Ground-state bootstrap of coupled anharmonic modes

On the whole of ℝ², with ħ = 1, H = ½(p_x² + p_y²) + V and
  V = 0.25x⁴ − 2y² + y⁴ + 0.25xy² + 2y.
Bound the ground energy E₀ on both sides.

Bounds, including derived ones, are rounded outwards (lower ones down, upper ones up). Widths, growth factors and percentages come from the printed numbers, and keep two significant digits.

The partial derivatives of V are
  V_x = x³ + 0.25y²
  V_y = 4y³ + 0.5xy − 4y + 2
Stationarity, ⟨[H, O]⟩ = 0, gives
  O = xp_x: ⟨p_x²⟩ = ⟨x⁴⟩ + 0.25⟨xy²⟩
  O = yp_y: ⟨p_y²⟩ = 4⟨y⁴⟩ + 0.5⟨xy²⟩ − 4⟨y²⟩ + 2⟨y⟩
  O = p_x: ⟨x³⟩ + 0.25⟨y²⟩ = 0
  O = p_y: 4⟨y³⟩ + 0.5⟨xy⟩ − 4⟨y⟩ + 2 = 0
So E₀ = ⟨ε⟩, with ε = 0.75x⁴ + 3y⁴ + 0.625xy² − 4y² + 3y.

Every state has ⟨O†O⟩ ≥ 0, and the ground state also has ⟨O†[H, O]⟩ ≥ 0, as O cannot lower its energy. For O = ∂_x + W, with a polynomial W, these are ⟨P⟩ ≥ 0 and ⟨N⟩ ≥ 0, where
  P = xV_x + W² − W_x, N = ½V_xx − 2WV_x + 0.5|∇W|², and likewise in the other variables.

From below:
  O = ∂_x + 0.2 + 0.8x − 0.2x² + 0.1y²: P₁ = 1.04x⁴ − 0.04x²y² + 0.01y⁴ − 0.32x³ + 0.41xy² + 0.56x² + 0.04y² + 0.72x − 0.76
  O = ∂_y + 1.8 − 0.1x + 0.2y − 1.4y²: P₂ = 5.96y⁴ + 0.78xy² − 0.56y³ + 0.01x² − 0.04xy − 9y² − 0.36x + 5.52y + 3.04
  ε − 0.48P₁ − 0.49P₂ + 0.07V_x = 0.2508x⁴ + 0.0192x²y² + 0.0748y⁴ + 0.2236x³ + 0.046xy² + 0.2744y³ − 0.2737x² + 0.0196xy + 0.4083y² − 0.1692x + 0.2952y − 1.1248
This equals −1.323 + vᵀGv, where the positive pivots of G's Gaussian elimination show that it is a sum of squares:
  v = (y², x², y, x, 1), G = [0.0748, 0.0096, 0.1372, 0.023, 0.041; 0.0096, 0.2508, 0, 0.1118, −0.17; 0.1372, 0, 0.3263, 0.0098, 0.1476; 0.023, 0.1118, 0.0098, 0.0663, −0.0846; 0.041, −0.17, 0.1476, −0.0846, 0.1982], pivots ≈ 0.075, 0.25, 0.073, 0.0034, 0.0035
Hence E₀ ≥ −1.323.

From above:
  O = ∂_x + 1.6x − 0.1y: N₃ = −3.2x⁴ + 0.2x³y − 0.8xy² + 0.05y³ + 1.5x² + 1.285
  O = ∂_y − 0.1x + 1.9y: N₄ = 0.8xy³ − 15.2y⁴ + 0.1x²y − 1.9xy² − 0.8xy + 21.2y² + 0.65x − 7.6y − 0.19
  −ε − 0.33N₃ − 0.35N₄ − 0.25V_x + 0.92V_y = 0.306x⁴ − 0.066x³y − 0.28xy³ + 2.32y⁴ − 0.25x³ − 0.035x²y + 0.304xy² + 3.6635y³ − 0.495x² + 0.74xy − 3.4825y² − 0.2275x − 4.02y + 1.48245
This equals −1.7 + vᵀGv:
  v = (y², xy, x², y, x, 1), G = [2.32, −0.14, −0.03, 1.83175, 0.25, −2.5; −0.14, 0.06, −0.033, −0.098, −0.014, 0.19; −0.03, −0.033, 0.306, −0.0035, −0.125, −0.3; 1.83175, −0.098, −0.0035, 1.5175, 0.18, −2.01; 0.25, −0.014, −0.125, 0.18, 0.105, −0.11375; −2.5, 0.19, −0.3, −2.01, −0.11375, 3.18245], pivots ≈ 2.3, 0.052, 0.28, 0.065, 0.026, 0.10
Hence E₀ ≤ 1.7.

Give weight 1 to x and y and weight 2 to each momentum. Both conditions, for all O up to a total weight, and stationarity, for products of two such O, form a semidefinite program in the moments. Its least and greatest ⟨H⟩ bound E₀, and its duals are checked exactly. The width between the bounds is relative to the zero-point energy, E₀ − min V ≈ 2.23.

constraints | free moments | lower | upper | width | seconds
⟨V⟩ with position moments only | 14 | −3.4024 | none | — | 0.02
weight 2, without ⟨O†[H, O]⟩ ≥ 0 | 11 | −1.29 | none | — | 0.03
weight 2 (8 operators) | 17 | −1.29 | 0.81 | 0.94 | 0.04
weight 3 (16 operators) | 35 | −1.1715 | −1.05 | 0.054 | 0.07
weight 4 (30 operators) | 52 | −1.16751 | −1.1651 | 0.0011 | 0.4
weight 5 (50 operators) | 85 | −1.1673172 | −1.167303 | 6.4×10⁻⁶ | 2
weight 6 (80 operators) | 115 | −1.16731591 | −1.16731587 | 1.8×10⁻⁸ | 11

Trial states give E₀ ≤ −1.1629 (Hartree product) and E₀ ≤ −1.16731589 (44 oscillator states a variable). The bootstrap's upper bound passes the first at weight 4.

With constraints left out at weight 4, each bound's distance from the opposite end of the best interval, [−1.16731591, −1.16731589], grows by the factor in brackets:

restriction | lower | upper
no product of two momenta | −1.16782 (×2.6) | −1.1644 (×1.3)
⟨O†O⟩ only without momenta | −1.54 (×1900) | −0.61 (×250)
⟨O†[H, O]⟩ ≥ 0 only to weight 3, stationarity kept | −1.1706 (×17) | −1.112 (×25)
⟨O†O⟩ only to weight 3 | −1.1700 (×14) | −1.125 (×19)
no O of weight 4 acts on x | −1.1695 (×11) | −1.151 (×7.4)

The same constraints bound other means. The further columns are uncertified.

mean of | certified at weight 4 | a loose optimum at weight 2, without ⟨O†[H, O]⟩ ≥ 0 | Hartree product state
x | [−0.2454, −0.2442] | −0.16 | −0.25
y | [−1.0106, −1.0089] | −1.00 | −1.01
x² | [0.5025, 0.5038] | 0.64 | 0.50
y² | [1.2000, 1.2015] | 1.18 | 1.20
xy | [0.2648, 0.2662] | 0.19 | 0.25
x⁴ | [0.66536, 0.66637] | 0.47 | 0.66
p_x² | [0.58339, 0.58406] | 0.41 | 0.59

The covariance of x and y is in [0.0167, 0.0199], so they are correlated. The variance of x is at least 0.442, so the dipole sum rule makes its polarizability at least 4 × 0.442² ≥ 0.781. A Gaussian with variances 0.42 and 0.16, centred at (−0.23, −1), gives E₀ ≤ −1.1047, above the best upper bound by 2.8% of the zero-point energy.